Extended Bose–Hubbard model on the simple cubic lattice at filling 1/2

Each site of the infinite simple cubic lattice holds any number of bosons, n = b†b. A site has 6 neighbours.
H = −Σ_⟨ij⟩ K_ij + 6 Σ_⟨ij⟩ n_i n_j + Σ u_i, with K_ij = b_i†b_j + h.c. and u = 30n(n − 1).
Bound e, the lowest energy per site at mean density ⟨n⟩ = 1/2.

Bounds and percentage ranges are rounded outwards (lower ends down, upper ends up). Gaps and other percentages come from the printed numbers.

Anderson's bound writes H as a sum of overlapping cluster Hamiltonians h, each at least its lowest level. Single bonds need no chemical potential here. Each h conserves N = Σ n, so small N can be diagonalized (levels at or near the minimum are rounded down, to certified floors). For the tail of large N, h is bounded by a sum of one-site floors, since ±K_ij ≤ n_i + n_j, and n_i n_j ≥ 0.
A bond has h = −K₁₂ + 6n₁n₂ + (1/6)(u₁ + u₂). On |1, 1⟩, |2, 0⟩ (symmetrized) it is [6, −2; −2, 10]. For N = 0…2 the lowest levels are 0, −1.0001, 5.172. For whole n the floor is 5n² − 6n ≥ 9n − 10 on each end, so h ≥ 9N − 20, which is at least 7 from N = 3 on. So e ≥ 3 × (−1.0001) ≥ −3.001.

For the star of bonds around a site, let h be 0.28u − 8.64n at the centre, plus the mean of 0.72u − 8.64n − 3K + 18n n_centre over its 6 neighbours. For N = 0…4 the lowest levels are 0, −8.8427, −8.007, −7.145, −6.988, and none is below −8.842 from there to N = 9. For whole n the floor is 8.4n² − 20.04n ≥ 5n − 16.64 on the centre and 3.6n² − 5.54n ≥ 5n − 6.94 on each of 6 tips, so h ≥ 5N − 58.28, which is at least −8.28 from N = 10 on. The stars add up to H with u replaced by u − 17.28n, so e ≥ 8.64 − 8.8427 ≥ −0.203.

Trial states bound e from above. The best Gutzwiller product of one-site states that was found has n = 0 on 1 of 2 sites, and n = 1 on 1 of 2 sites. On-site energy 0, neighbours' interaction 0 and hopping 0 give, allowing 0.001 for rounding errors, e ≤ 0.001. Products of clusters of 2 sites, holding 1/6 of the bonds, give −0.016. Those of 4 sites, holding 1/3 of the bonds, give −0.033.

In the table, a cluster's bonds first have equal weights within a class, each with its share of its ends. Then each u, n, K_ij and n_i n_j gets its own weight. The chemical potential is optimized for every entry. Sectors up to the listed N are certified one by one, on symmetric states, which hold the lowest level by Perron–Frobenius. A double star is a bond and every bond that touches it. Gaps from the reweighted bounds to −0.033 are relative to T = 0.0671, the size of the hopping energy in the cluster product.
clusters | sites | N ≤ | states in the largest sector | e ≥ (equal) | e ≥ (reweighted) | gap | seconds
bonds | 2 | 24 | 13 | −3.001 | −3.001 | 4423% | 0.06
4-rings | 4 | 6 | 16 | −0.883 | −0.883 | 1267% | 0.03
two 4-rings on one bond | 6, 6 | 9 | 518 | −0.505 | −0.358 | 484% | 0.7
stars | 7 | 12 | 227 | −0.204 | −0.202 | 252% | 0.4
double stars | 12 | 20 | 75098 | −0.195 | −0.122 | 133% | 61

Once averaged over the lattice's symmetries, a state has the same ⟨n⟩, ⟨u⟩ and ⟨K⟩ throughout each class, and reweighting exploits that. The optimum of the equally weighted double stars has these uncertified averages:
part | averages | its best share of the class's u or K
α: 2 sites of degree 6 | ⟨n⟩ = 0.50, ⟨u⟩ = 0.003 | 0.55
β: 10 sites of degree 1 | ⟨n⟩ = 0.50, ⟨u⟩ = 0.011 | 0.45
1 bond α–α | ⟨K⟩ = 0.07 | 0.02
10 bonds α–β | ⟨K⟩ = 0.14 | 0.98
After reweighting, ⟨u⟩ = 0.006 on sites and ⟨K⟩ = 0.09 on bonds. Leaving the weights of n, of u or of the bonds unoptimized gives −0.154, −0.122 or −0.194. With all weights free, also making equivalent sites agree on every P(n) up to n = 4 adds nothing visible. At the reweighted optimum (−0.122) the 12-site cluster has N = 6, and P(n) ≈ 0.500, 0.500, <0.001, … on a site of degree 6, against 0.500, 0.500, <0.001, … in the cluster product. Thus −0.122 ≤ e ≤ −0.033, and the Gutzwiller bound is too high by 50% to 184% of T.

With the hopping scaled by s, using reweighted stars (the Gutzwiller bound stays at 0.001):
s | e ≥
1/4 | −0.013
1/2 | −0.051
3/4 | −0.114
5/4 | −0.318
3/2 | −0.460
2 | −0.834
As e is concave in s, the true hopping energy at s = 1 is at least (−0.834 + 0.033)/1 = −0.801 and at most (−0.033 + 0.013)/0.75 < −0.026.